Two qubits with YY coupling, and two modes with transverse and rotating-wave coupling

With Pauli matrices X, Y, Z and untruncated oscillators a and b, in units of a's quantum,
H = 1.5(Z₁ + Z₂) + 0.5Y₁Y₂ + a†a + 0.5b†b + 0.6X₁(a + a†) + [(0.5X₂ − 0.5iY₂)b† + h.c.].
Bound the ground energy E from below, by sums of squares and by constraints on the ground state's moments.

Bounds are rounded outwards (lower ones down, upper ones up). Gaps and percentages come from the printed numbers, unless stated otherwise.

H is real and commutes with Z₁Z₂(−1)^(a†a + b†b). A Ritz state with up to 6 quanta gives E ≤ −3.13860087, which is S ≈ 0.0972 below the uncoupled level at −3.0414. Dropping the squares A†A with A = 0.6X₁ + a and 0.5A†A with A = X₂ − iY₂ + b leaves −1.36 + 1.5Z₁ + 0.5Z₂ + 0.5Y₁Y₂, so E ≥ −3.4216, a gap of 2.9 S.

Any other squares A†A may be dropped too, if what remains acts on the qubits alone. Letting A combine a, a†, b, b† and qubit operators of the same symmetry gives −3.1428, closing 99% of that gap. Further terms in A, the best pair first, with the runners-up in brackets:
Z₁a and Z₁a†: −3.13892, 99.9% closed (in their place, the pair with Z₁Z₂a would reach about −3.13893 and that with X₁X₂a −3.14240).

Pruned and rounded, such a certificate is H = R + Σ Qᵢⱼvᵢ†vⱼ, with Q positive semidefinite and given by its lower triangle:
v = (X₁, iY₁, X₂, iY₂, a, b, b†, Z₁a, Z₁a†),
Q = [0.698; −0.75, 0.851; 0, −0.111, 0.733; −0.124, 0.25, −0.746, 0.783; 0, 0, 0, 0, 0.001; −0.034, −0.036, 0.501, −0.505, 0, 0.497; 0.034, −0.036, −0.001, −0.005, 0, 0, 0.003; −0.214, 0.38, 0.009, 0.046, 0, 0.011, −0.007, 0.927; −0.214, 0.22, −0.009, 0.046, 0, 0.007, −0.011, 0, 0.072].
Expanding reproduces H's terms with oscillators, for example:
X₁a: 0.38 + 0.22 = 0.6
X₂b: 0.501 − 0.001 = 0.5
iY₂b: 0.505 − 0.005 = 0.5
a†a: 0.001 + 0.927 + 0.072 = 1
b†b: 0.497 + 0.003 = 0.5
iY₁a: 0.214 − 0.214 = 0
X₁b: −0.034 + 0.034 = 0
iY₁b: 0.036 − 0.036 = 0
Z₁X₂a: 0.009 − 0.009 = 0
iZ₁Y₂a: −0.046 + 0.046 = 0
What remains is R = −3.14 + 0.008Z₂, whose lowest eigenvalue gives E ≥ −3.148. This short version closes 97% of the first gap.

Allowing every A that is linear in the oscillators is the same as minimizing ⟨H⟩ over moments of degree 2 with all ⟨A†A⟩ ≥ 0, and gives −3.13882. An eigenstate also has ⟨[H, O]⟩ = 0, which that optimum violates. Of the most violated cases, these four gain most, with shares from unrounded bounds:
[H, X₂a] = −0.6X₁X₂ − X₂a + 3iY₂a − iY₁Z₂a + Z₂ab − Z₂b†a has the mean 0.0036. Imposed alone, it closes 1.8% of what is left.
[H, Z₁X₂a] = −0.6iY₁X₂ − Z₁X₂a + 3iZ₁Y₂a − 1.2i(Y₁X₂a² + Y₁X₂a†a) + Z₁Z₂ab − Z₁Z₂b†a has the mean 0.0037. Imposed alone, it closes 1.7% of what is left.
[H, iY₂a] = −0.6iX₁Y₂ + 3X₂a − iY₂a − Z₂ab − Z₂b†a has the mean −0.0037. Imposed alone, it closes 1.4% of what is left.
[H, iZ₁Y₂a] = 0.6Y₁Y₂ − X₁a + 3Z₁X₂a − iZ₁Y₂a + 1.2(Y₁Y₂a² + Y₁Y₂a†a) − Z₁Z₂ab − Z₁Z₂b†a has the mean −0.0036. Imposed alone, it closes under 1% of what is left.
A ground state has ⟨O†[H, O]⟩ ≥ 0 as well, since O cannot lower its energy. The cases that limit the fourth moments are
O = a²: ⟨1.2X₁a†²a + 2a†²a²⟩ ≤ 0.
O = ab: ⟨0.5X₂a†b†a − 0.5iY₂a†b†a + 0.6X₁a†b†b + 1.5a†b†ab⟩ ≤ 0.
O = b²: ⟨X₂b†²b − iY₂b†²b + b†²b²⟩ ≤ 0.

In the table O runs over the products whose commutator fits the degree, and ⟨Oᵢ†[H, Oⱼ]⟩ is a positive matrix. A row keeps the bound from a subset of its constraints if that came out higher.
constraints | moments | lower bound | gap/S | time
degree 2: squares | 65 | −3.13882 | 0.0023 | 20 ms
and [H, O] | 65 | −3.138655 | 5.6e-4 | 20 ms
and O†[H, O] | 65 | −3.138629 | 2.9e-4 | 60 ms
degree 4: squares alone | 291 | −3.13882 | 0.0023 | 0.2 s
and O†[H, O] for O = a², ab, b² | 291 | −3.13860144 | 5.9e-6 | 0.2 s
and [H, O] | 291 | −3.13860107 | 2.1e-6 | 0.3 s
and O†[H, O] | 291 | −3.13860107* | 2.1e-6 | 0.8 s
*Proved, but the solver was too inaccurate to tell whether these constraints give more.
Squares of degree 4 alone gain nothing, as their quartic terms cannot cancel. The solver's residuals are bounded with the ground state's ‖aᵏψ‖ ≤ 0.6ᵏ and ‖bᵏψ‖ ≤ 2ᵏ, which follow from taking those powers for O. Maximizing ⟨H⟩ under the last row's constraints gives E ≤ −3.1385995 with no trial state.

With ⟨H⟩ held below the Ritz bound, the sixth row encloses these moments of the equal mixture of ground states:
moment | first row's optimum (uncertified) | proved
⟨Z₁⟩ | −0.935 | [−0.9352, −0.9351]
⟨Z₂⟩ | −0.986 | [−0.9859, −0.9858]
⟨Y₁Y₂⟩ | −0.166 | [−0.1664, −0.1663]
⟨X₁a⟩ | −0.172 | [−0.1709, −0.1708]
⟨X₂b⟩ | 0.005 | [0.0054, 0.0055]
⟨iY₂b⟩ | −0.010 | [−0.0100, −0.0099]
⟨a²⟩ | 0.103 | [0.1024, 0.1025]
⟨a†a⟩ | 0.036 | [0.0348, 0.0349]
⟨b†b⟩ | 0.001 | [0.0009, 0.0011]